Quantum Max Cut on a graph with 7 vertices and 8 edges

On 7 qubits, hᵢⱼ = (1 − SWAPᵢⱼ)/2 projects on a singlet. Bound the top eigenvalue λ of Σ hᵢⱼ over the 8 edges 1–2, 2–3, 2–4, 2–5, 2–6, 4–5, 5–6, 5–7.

Bounds are rounded outwards (lower ones down, upper ones up). Percentages come from the printed bounds, and the share of λ that the matching achieves is rounded down.

Any state's score bounds λ from below. A maximum cut, {1,3,4,6,7} | {2,5}, misses 2–5, and scores 7/2 as a product state. Singlets on the matching 2–6, 5–7 leave 1/4 on the other edges, and score 2 + 6/4 = 3.5.

From above, a star of d edges has Σh ≤ (d+1)/2, so the positive parts of 2⟨h⟩ − 1 form a fractional matching. Its dual, yᵢ + yⱼ ≥ 1 with y = 1 on {2,5} (0 elsewhere), gives λ ≤ (8 + 2)/2 = 5.

Squares of Hermitian operators are nonnegative, and expand by h² = h and {hᵢⱼ, hᵢₖ} = (hᵢⱼ + hᵢₖ − hⱼₖ)/2.
  (5 − 2(h₁₂ + h₂₃ + h₂₄ + h₂₆))² = 25 − 10(h₁₂ + h₂₃ + h₂₄ + h₂₆) − 2(h₁₃ + h₁₄ + h₁₆ + h₃₄ + h₃₆ + h₄₆), weight 4
  (9 − 4(h₁₂ + h₂₃) − 3(h₂₄ + h₂₆) − h₂₅)² = 81 − 34(h₁₂ + h₂₃) − 27(h₂₄ + h₂₆) − 10h₂₅ − 8h₁₃ − 6(h₁₄ + h₁₆ + h₃₄ + h₃₆) − 2(h₁₅ + h₃₅) − 1.5(h₄₅ + h₅₆) − 4.5h₄₆, weight 5
  (9 − 3h₂₅ − 4(h₄₅ + h₅₆ + h₅₇))² = 81 − 27h₂₅ − 34(h₄₅ + h₅₆ + h₅₇) − 6(h₂₄ + h₂₆ + h₂₇) − 8(h₄₆ + h₄₇ + h₆₇), weight 6
The weighted sum is ≥ 0, with constant 4×25 + 5×81 + 6×81 = 991. Dropping non-edges, each coefficient of −h should reach 211:
  1–2, 2–3: 4×10 + 5×34 = 210, short by 1 each
  2–4, 2–6: 4×10 + 5×27 + 6×6 = 211
  2–5: 5×10 + 6×27 = 212
  4–5, 5–6: 5×1.5 + 6×34 = 211.5
  5–7: 6×34 = 204, short by 7
Since h ≤ 1, λ ≤ (991 + 9)/211 < 4.7394.

Diagonalization certifies 4.54967 ≤ λ ≤ 4.54968. Measured from the lower end, the stars are 9.9% off and these squares 4.2%. At level k of a hierarchy, a semidefinite program finds the best sum of squares of degree-k polynomials in Paulis or swaps:
  Pauli level 1 (12 moments): λ ≤ 6.5001, 43% off
  swap level 1 (53 moments): λ ≤ 4.5607, 0.24% off
  Pauli level 2 (53 moments): λ ≤ 4.5560, 0.14% off
  swap level 2 (89 moments, 0.4 s): λ ≤ 4.54968, <0.001% off

Uncertified ⟨h⟩ at swap level 1 (in brackets, the top eigenstate), for one edge of each symmetry class: 0.66 (0.66) on 1–2, 0.56 (0.56) on 2–4, 0.16 (0.15) on 2–5, 0.60 (0.60) on 4–5, 0.76 (0.76) on 5–7.

Total spin 7/2 scores 0. For each lower total spin S, the top eigenvalue, and its bound from swap level 1 with ⟨hS²⟩ = S(S+1)⟨h⟩ imposed:
  S = 5/2, irrep [6,1], dimension 7 − 1 = 6: x/2 ≈ 3.036, where x⁴ − 13x³ + 53x² − 71x + 28 = 0; bound 3.037
  S = 3/2, irrep [5,2], dimension 21 − 7 = 14: 4.550; bound 4.556
  S = 1/2, irrep [4,3], dimension 35 − 21 = 14: 4.284; bound 4.316
Only S = 3/2 has a bound reaching λ.

By the printed squares alone, the matching achieves 3.5/4.7394 ≥ 73.8% of λ.